Order of two Bloch levels at k = (0, 0, 1) in a body-centred tetragonal lattice with space group I4/mcm

A particle in the infinite continuum has H = −∇² + V, with

V = −2 C₁
C₁ = sin 2x sin y cos z − sin x sin 2y cos z

The coordinates are the phases bᵢ·r of the conventional cell's reciprocal basis, so ∇² = ∂x² + ∂y² + 0.75∂z², with energies in units of ħ²b₁²/2m. Reciprocal vectors G = (h, j, l) have integer entries with h + j + l even, and |G|² = h² + j² + 0.75l².

At Bloch vector k = (0, 0, 1), sector A is odd under (x, y, z) → (−x, y, z + π), (y, x, z + π) and (x, y, −z). Sector B is even under (x, y, −z), and odd under (−x, y, z + π) and (y, x, z + π). Bound their lowest levels, E_A and E_B, and Δ = E_B − E_A.

Bounds are rounded outwards (lower ones down, upper ones up). Percentages, and bounds on Δ for this V, come from the printed numbers.

Term by term V ≥ −(2×2) = −4, and subdividing the cell proves V ≥ v = −3.08.

Sector A has symmetrized waves of kinetic energy 0.75, 2.75, 4.75, …, of which 15 are needed.

function | kinetic energy t | mean square
f₁ = sin z | 0.75 | 1/2
f₂ = cos x cos y sin z | 2.75 | 1/8
f₃ = cos 2x sin z + cos 2y sin z | 4.75 | 1/2
f₄ = sin 3z | 6.75 | 1/2
f₅ = sin 2x sin y sin 2z − sin x sin 2y sin 2z | 8 | 1/4
f₆ = cos x cos y sin 3z | 8.75 | 1/8
f₇ = cos 3x cos y sin z + cos x cos 3y sin z | 10.75 | 1/4
f₈ = cos 2x sin 3z + cos 2y sin 3z | 10.75 | 1/2
f₉ = cos 4x sin z + cos 4y sin z | 16.75 | 1/2
f₁₀ = cos 3x cos y sin 3z + cos x cos 3y sin 3z | 16.75 | 1/4
f₁₁ = cos 3x cos 3y sin z | 18.75 | 1/8
f₁₂ = cos 4x cos 2y sin z + cos 2x cos 4y sin z | 20.75 | 1/4
f₁₃ = cos 4x sin 3z + cos 4y sin 3z | 22.75 | 1/2
f₁₄ = cos 3x cos 3y sin 3z | 24.75 | 1/8
f₁₅ = cos 4x cos 2y sin 3z + cos 2x cos 4y sin 3z | 26.75 | 1/4

C₁f₁ = (1/2) f₅
Vf₁ = −f₅
C₁f₅ = (1/4) f₁ − (1/4) f₂ − (1/8) f₃ + (1/4) f₄ − (1/4) f₆ + (1/4) f₇ − (1/8) f₈ − (1/8) f₉ + (1/4) f₁₀ − (1/4) f₁₁ + (1/8) f₁₂ − (1/8) f₁₃ − (1/4) f₁₄ + (1/8) f₁₅
Vf₅ = −0.5 f₁ + 0.5 f₂ + 0.25 f₃ − 0.5 f₄ + 0.5 f₆ − 0.5 f₇ + 0.25 f₈ + 0.25 f₉ − 0.5 f₁₀ + 0.5 f₁₁ − 0.25 f₁₂ + 0.25 f₁₃ + 0.5 f₁₄ − 0.25 f₁₅

So f₁ has energy θ = 0.75, and squared couplings (after normalization) w₅ = 1²/2 = 0.5. Orthogonal to f₁ and f₅, H ≥ t + v ≥ 2.75 − 3.08 = −0.33. So E = −0.35 is a lower bound if the Schur complement of H − E on f₁ and f₅ is nonnegative. Each other function lowers that by at most the product of its couplings over t + v − E, which leaves 1/2 × [[a, b], [b, c]], with
a = 1.1
c = 4.175 − 0.0625/0.02 − 0.0625/2.02 − 0.25/4.02 − 0.0625/6.02 − 0.1875/8.02 − 0.1875/14.02 − 0.0625/16.02 − 0.03125/18.02 − 0.0625/20.02 − 0.0625/22.02 − 0.03125/24.02 ≥ 0.896
b = −0.5
As a > 0 and ac ≥ b², E_A ≥ −0.35. From above, f₁ + u f₅ has energy (0.75 − u + 4 u²)/(1 + 0.5 u²), and u = 0.14 gives E_A ≤ 0.69.

Sector B starts at t = 0.75, 2.75, 4.75, …, of which nine are needed.

function | t | mean square
g₁ = cos z | 0.75 | 1/2
g₂ = cos x cos y cos z | 2.75 | 1/8
g₃ = cos 2x cos z + cos 2y cos z | 4.75 | 1/2
g₄ = sin 2x sin y − sin x sin 2y | 5 | 1/2
g₅ = sin 2x sin y cos 2z − sin x sin 2y cos 2z | 8 | 1/4
g₆ = cos 3x cos y cos z + cos x cos 3y cos z | 10.75 | 1/4
g₇ = cos 4x cos z + cos 4y cos z | 16.75 | 1/2
g₈ = cos 3x cos 3y cos z | 18.75 | 1/8
g₉ = cos 4x cos 2y cos z + cos 2x cos 4y cos z | 20.75 | 1/4

C₁g₁ = (1/2) g₄ + (1/2) g₅
Vg₁ = −g₄ − g₅
C₁g₄ = (1/2) g₁ − (1/2) g₂ − (1/4) g₃ + (1/2) g₆ − (1/4) g₇ − (1/2) g₈ + (1/4) g₉
Vg₄ = −g₁ + g₂ + 0.5 g₃ − g₆ + 0.5 g₇ + g₈ − 0.5 g₉

Here θ = 0.75, and w₄ = 1² = 1 and w₅ = 1²/2 = 0.5. Keeping g₁ and g₄, with E = −0.39 below 2.75 − 3.08:
a = 1.14 − 0.5/5.31 ≥ 1.045
c = 5.39 − 0.25/0.06 − 0.25/2.06 − 0.5/8.06 − 0.25/14.06 − 0.25/16.06 − 0.125/18.06 ≥ 0.999
b = −1
As a > 0 and ac ≥ b², E_B ≥ −0.39. From above, g₁ + u g₄ has energy (0.75 − 2 u + 5 u²)/(1 + u²), and u = 0.22 gives E_B ≤ 0.53.

So far −1.08 ≤ Δ ≤ 0.88, which leaves the order open. Now let P project on a sector's n functions of least kinetic energy, listed above or not. Ritz's upper bound ignores the rest. Schur's lower bound keeps the couplings to them, but lowers V to −3.08 among them. Aronszajn's lowers W = V + 3.08 ≥ 0 to WP(PWP)⁻¹PW, and also bounds the second level, which Temple's inequality needs.

sector | n | Ritz (upper) | Schur | Aronszajn | Temple | (upper − best lower)/splitting | time
A | 1 | 0.75 | −0.34 | −0.34 | no bound | 458% | 4 ms
A | 3 | 0.75 | 0.63 | 0.63 | 0.49 | 50% | 3 ms
A | 7 | 0.6799 | 0.6787 | 0.6788 | 0.6738 | 0.46% | 4 ms
A | 16 | 0.67922 | 0.67901 | 0.67901 | 0.67732 | 0.088% | 4 ms
A | 38 | 0.67904106 | 0.67904070 | 0.67904071 | 0.67903457 | 0.00015% | 6 ms
B | 1 | 0.75 | −0.34 | −0.34 | no bound | 458% | 5 ms
B | 3 | 0.75 | 0.04 | 0.19 | −0.22 | 235% | 5 ms
B | 8 | 0.4489 | 0.4384 | 0.4392 | 0.4010 | 4.1% | 5 ms
B | 19 | 0.44170 | 0.44086 | 0.44087 | 0.43476 | 0.35% | 6 ms
B | 43 | 0.4409837 | 0.4409797 | 0.4409798 | 0.4409174 | 0.0016% | 9 ms

Hence −0.23806126 ≤ Δ ≤ −0.23805701, and B is lower. Among all the levels at this k (uncertified), E_A is band 5 and E_B is band 1.

First-order perturbation theory gives Δ = 0, missing the splitting. Second order gives 0.75 − 0.5/7.25 ≈ 0.68103 for A, which is provably too high, by about 0.84% of |Δ|. For B it gives 0.75 − 1/4.25 − 0.5/7.25 ≈ 0.44574, which is provably too high, by about 2.0% of |Δ|.

With λV in place of V, the two unrounded second-order sums predict Δ ≈ −0.2353 λ².

λ | predicted | certified Δ
−1 | −0.235 | [−0.239, −0.238]
0.25 | −0.0147 | [−0.0148, −0.0147]
0.5 | −0.0588 | [−0.0591, −0.0590]
1 | −0.235 | [−0.239, −0.238]
2 | −0.941 | [−0.924, −0.923]
4 | −3.76 | [−2.74, −2.73]